Two electrons in a tilted lattice of five wells, in one dimension

Two electrons (ħ = m = 1) move in the continuum between hard walls at x = ±10, in the potential v(x) = −0.25 cos(πx/2) + 0.2x. They have the softened Coulomb repulsion w(r) = 1/√(r² + 1). E is the lowest singlet, and E′ the lowest triplet.

Bounds, including those on w, one-electron levels and Onsager's cost, are rounded outwards (lower ones down, upper ones up). Gaps and the percentage recovered come from the printed numbers.

The lowest one-electron levels are:
orbital | free wavenumber | energy to first order in v | certified at least
1 | (1/20)π | 0.012 + 0 | −1.471
2 | (1/10)π | 0.049 + 0 | −0.859
3 | (3/20)π | 0.111 + 0 | −0.549
4 | (1/5)π | 0.197 + 0 | −0.114
Dropping w gives E ≥ −2 × 1.471 = −2.942, and w ≥ w(20) ≥ 0.049 raises that to −2.893.

Onsager: w is positive definite, so the two electrons with countercharges 0.6 and 0.8 at −8.5 and −7.25 have energy ≥ 0, self-terms included. In place of their repulsion, v gains 0.6w(|x + 8.5|) + 0.8w(|x + 7.25|), at a cost of ½(2 + 0.6² + 0.8²)w(0) + 0.48w(1.25) ≤ 1.800. The new levels give E ≥ −2 × 0.429 − 1.800 = −2.658, recovering 39% of w's effect (about 0.730).

A preliminary trial state gives E ≤ −2.21. Bazley's inequality w ≥ P[P(w + c)⁻¹P]⁻¹P − c holds for any projection P and shift c > 0. If P keeps the orbital products with energy under the cutoff −2.21 + c, all others stay at or above −2.21, and a finite matrix gives the bound. For the orbitals (1,1) alone, ⟨w⟩ ≈ 0.766 would become 1/0.8117 − 0.5 ≈ 0.732 at c = 0.5. The cutoff −1.71 keeps (1,1), (1,2), (1,3) and (2,2), where 1/(w + 0.5) ≈ [[0.812, −0.065, −0.001, −0.043], [−0.065, 1.091, −0.220, 0.090], [−0.001, −0.220, 1.056, −0.046], [−0.043, 0.090, −0.046, 0.969]]. From unrounded entries and orbital energies, H becomes [[−2.1997, 0.0730, 0.0180, 0.0492], [0.0730, −1.8613, 0.1984, −0.0772], [0.0180, 0.1984, −1.5283, 0.0290], [0.0492, −0.0772, 0.0290, −1.1752]], which gives −2.220. The best trial state's main configurations in the first eight orbitals have these uncertified weights.
orbitals | energy | in that matrix's lowest state | in the best trial state
(1,1) | −2 × 1.471 = −2.942 | 0.9381 | 0.9219
(1,2) | −1.471 − 0.859 = −2.330 | 0.0558 | 0.0630
(2,2) | −2 × 0.859 = −1.718 | 0.0041 | 0.0045
(2,3) | −0.859 − 0.549 = −1.408 | left out | 0.0031
(1,3) | −1.471 − 0.549 = −2.020 | 0.0020 | 0.0027
(3,3) | −2 × 0.549 = −1.098 | left out | 0.0011
(1,4) | −1.471 − 0.114 = −1.585 | left out | 0.0010
all others | – | under 0.0005 | 0.0027

Rayleigh–Ritz gives upper bounds, and gaps are relative to w's effect, 0.730.
c | cutoff | states | lower | upper | gap | time
0.5 | −1.71 | 4 | −2.220 | −2.199 | 2.9% | 30 ms
1.5 | −0.71 | 12 | −2.2129 | −2.2094 | 0.48% | 20 ms
3 | 0.79 | 35 | −2.21203 | −2.21146 | 0.078% | 30 ms
5 | 2.79 | 89 | −2.21190 | −2.21178 | 0.016% | 40 ms
10 | 7.79 | 244 | −2.2118705 | −2.2118611 | 0.0013% | 80 ms
At the fixed cutoff 2.79, c = 0.25 gives −2.212529, c = 2.5 gives −2.211988, c = 5 gives −2.211898 and c = 5.5 gives only the omitted states' 2.79 − 5.5 = −2.71. Altogether −2.2118705 ≤ E ≤ −2.2118611.

The same method encloses the other state.
state | bound without w | main orbitals and weight | lower | upper | minus E
lowest triplet | −2.330 | (1,2), 91% | −1.995367 | −1.995353 | [0.2164941, 0.2165175]

Other repulsions give:
w | E | E′ − E
0.1/√(r² + 1) | [−2.86382, −2.86380] | [0.57184, 0.57188]
0.25/√(r² + 1) | [−2.75042, −2.75041] | [0.51211, 0.51214]
0.5/√(r² + 1) | [−2.56472, −2.56470] | [0.41165, 0.41168]
1.5/√(r² + 1) | [−1.91939, −1.91938] | [0.06909, 0.06912]